Handy–Bessis bounds for the well x⁸ + 2x²

A particle on the whole line has H = ½p² + V, with V = x⁸ + 2x² and ħ = m = 1. Bound the lowest level, E₀.

Bounds, including derived ones, are rounded outwards (lower ones down, upper ones up). Widths come from the printed numbers.

The lowest state has no node, so μₜ = ∫xᵗψ dx are the moments of a positive measure. For a test function h, (H − E)h = R with
  R = −0.5h″ + (x⁸ + 2x² − E)h.
At E = E₀, ∫Rψ dx = 0. Taking h = xᵗ for even t gives
  μₜ₊₈ + 2μₜ₊₂ − Eμₜ − 0.5t(t − 1)μₜ₋₂ = 0
With μ₀ = 1, in terms of E, μ₂, μ₄ and μ₆,
  μ₈ = E − 2μ₂
  μ₁₀ = 1 + Eμ₂ − 2μ₄
  μ₁₂ = 6μ₂ + Eμ₄ − 2μ₆
  μ₁₄ = −2E + 4μ₂ + 15μ₄ + Eμ₆
  μ₁₆ = −2 + E² − 4Eμ₂ + 4μ₄ + 28μ₆

Their Hankel matrix must be positive. For instance,
  μ₄μ₈ − μ₆² = Eμ₄ − 2μ₂μ₄ − μ₆² ≥ 0
  μ₆μ₁₀ − μ₈² = −E² + 4Eμ₂ + μ₆ − 4μ₂² + Eμ₂μ₆ − 2μ₄μ₆ ≥ 0
Where that fails, some h has R > 0, which the integral above forbids at E₀. At E = 0.8,
  h = x⁴ − 4x² + 4.7
  h″ = 12x² − 8
  R = x¹² − 4x¹⁰ + 4.7x⁸ + 2x⁶ − 8.8x⁴ + 6.6x² + 0.24
R is positive, with minimum 0.24 at x = 0. As h > 0 too, the local energy E + R/h exceeds E, and E₀ > 0.8 (Barta).
At E = 1.23,
  h = x⁶ − 7x⁴ + 18x² − 16
  h″ = 30x⁴ − 84x² + 36
  R = x¹⁴ − 7x¹² + 18x¹⁰ − 14x⁸ − 15.23x⁶ + 29.61x⁴ − 12.14x² + 1.68
R is positive, with minimum 0.21 at x ≈ ±0.525. Here h changes sign at x ≈ ±1.41. Kept only where h < 0, so that hR < 0, the test function is a trial state of energy below E, so E₀ < 1.23.
The table has the best bounds found as more moments are used, each with an exactly checked h. Diagonalization guides the search for E. The interval's width is relative to the first excitation energy, E₁ − E₀ ≈ 2.62.

moments up to | largest parity block | E₀ | width | seconds
x⁸ | 3 | ≥ −0.1 | — | 0.03
x¹⁰ | 3 | ≥ −0.1 | — | 0.03
x¹² | 4 | ≥ 0.91 | — | 0.04
x¹⁴ | 4 | [0.91, 1.20] | 0.11 | 0.04
x¹⁶ | 5 | [1.096, 1.20] | 0.040 | 0.04
x²⁰ | 6 | [1.1280, 1.142] | 0.0053 | 0.05
x²⁴ | 7 | [1.1281, 1.13055] | 9.4×10⁻⁴ | 0.06
x²⁸ | 8 | [1.130148, 1.13035] | 7.7×10⁻⁵ | 0.07
x³² | 9 | [1.130160, 1.130206] | 1.8×10⁻⁵ | 0.08
x⁴⁰ | 11 | [1.13019126, 1.13019195] | 2.6×10⁻⁷ | 0.1

Any positive factor may multiply both the measure and the test function, which changes the recursion. With moments up to x¹⁴, and factors scaled to the diagonalized state's size:

factor | E₀ | width
exp(−0.5x²) | [1.095, 1.170] | 0.029
exp(−1.4x²) | [1.04, 1.148] | 0.041
exp(−3x²) | [1.107, 1.36] | 0.097
exp(−0.5x⁴) | [0.81, 1.27] | 0.18
exp(−1.3x⁴) | ≤ 1.42 | —
exp(−3x⁴) | ≤ 1.7 | —

With the factor exp(−0.5x²),
  R = −0.5h″ + xh′ + (x⁸ + 1.5x² + 0.5 − E)h
  μₜ₊₈ + 1.5μₜ₊₂ + [0.5(2t + 1) − E]μₜ − 0.5t(t − 1)μₜ₋₂ = 0
At E = 1.06,
  h = x⁴ − 6.6x² + 11.4
  h′ = 4x³ − 13.2x
  h″ = 12x² − 13.2
  R = x¹² − 6.6x¹⁰ + 11.4x⁸ + 1.5x⁶ − 6.46x⁴ + 1.596x² + 0.216
R is positive, with minimum 0.11 at x ≈ ±0.702. Also h > 0, so E₀ > 1.06.
At E = 1.19,
  h = x⁶ − 20x⁴ + 200x² − 300
  h′ = 6x⁵ − 80x³ + 400x
  h″ = 30x⁴ − 240x² + 400
  R = x¹⁴ − 20x¹² + 200x¹⁰ − 298.5x⁸ − 24.69x⁶ + 218.8x⁴ − 68x² + 7
R is positive, with minimum 1.4 at x ≈ ±0.415. Here h changes sign at x ≈ ±1.34, so E₀ < 1.19.

moments up to | E₀ with this factor | width | seconds
x⁸ | ≥ 0.4 | — | 0.02
x¹⁰ | [0.4, 1.32] | 0.35 | 0.03
x¹² | [1.07, 1.32] | 0.095 | 0.04
x¹⁴ | [1.095, 1.170] | 0.029 | 0.04
x¹⁶ | [1.116, 1.167] | 0.019 | 0.04
x²⁰ | [1.124, 1.1336] | 0.0037 | 0.05
x²⁴ | [1.12977, 1.1308] | 3.9×10⁻⁴ | 0.05
x²⁸ | [1.13011, 1.13027] | 6.1×10⁻⁵ | 0.06
x³² | [1.130176, 1.130200] | 9.2×10⁻⁶ | 0.07
x⁴⁰ | [1.1301910, 1.13019170] | 2.7×10⁻⁷ | 0.1

Together, these bounds put E₀ in [1.13019126, 1.13019170]. E₀ is concave in the coefficient of x⁸ in V, with slope ⟨x⁸⟩. The same method gives E₀ ≥ 1.1143383 at 0.8 and E₀ ≥ 1.1443371 at 1.2. The chords to E₀ ≤ 1.13019170 at 1 put ⟨x⁸⟩ in [0.0707, 0.0793], and diagonalization gives 0.0746.

Perturbation theory about the oscillator 3.92x², whose lowest state is exp(−1.4x²), multiplies that state by 1 + h₁ + h₂ + …, with
  h₁ = (310959x² − 131250x⁴ − 98000x⁶ − 58800x⁸)/1317120
Its partial sums, of the terms as rounded, compare with the best bounds on E₀ as follows.

order | energy term | sum | (sum − nearer bound)/(E₁ − E₀)
0 and 1 | ≈ 1.1639 | 1.1639 | 0.013
2 | ≈ −0.1368 | 1.0271 | −0.039
3 | ≈ 1.3501 | 2.3772 | 0.48
4 | ≈ −34.2571 | −31.8799 | −13

Let E* be the lowest level for odd states. With test functions x exp(−0.5x²) h,
  R = −0.5h″ + (x − x⁻¹)h′ + (x⁸ + 1.5x² + 1.5 − E)h
  μₜ₊₈ + 1.5μₜ₊₂ + [0.5(2t + 3) − E]μₜ − 0.5t(t + 1)μₜ₋₂ = 0
  μ₈ = −1.5 + E − 1.5μ₂
  μ₁₀ = 3 − 3.5μ₂ + Eμ₂ − 1.5μ₄
  μ₁₂ = 10μ₂ − 5.5μ₄ + Eμ₄ − 1.5μ₆
At E = 3.6,
  h = x⁴ − 5.3x² + 7.4
  h′ = 4x³ − 10.6x
  h″ = 12x² − 10.6
  R = x¹² − 5.3x¹⁰ + 7.4x⁸ + 1.5x⁶ − 6.05x⁴ + 1.63x² + 0.36
R is positive, with minimum 0.053 at x ≈ ±0.825. Also h > 0, so E* > 3.6.
At E = 3.85,
  h = x⁸ − 5x⁶ − 20x⁴ + 148x² − 199
  h′ = 8x⁷ − 30x⁵ − 80x³ + 296x
  h″ = 56x⁶ − 150x⁴ − 240x² + 296
  R = x¹⁶ − 5x¹⁴ − 20x¹² + 149.5x¹⁰ − 200.85x⁸ − 84.25x⁶ + 294x⁴ − 150.3x² + 23.65
R is positive, with minimum 1.2 at x ≈ ±0.589. Here h changes sign at x ≈ ±1.48, so E* < 3.85.
Moments up to x⁴⁰ put E* in [3.7514172, 3.7514201], and E* − E₀ in [2.62122550, 2.62122884].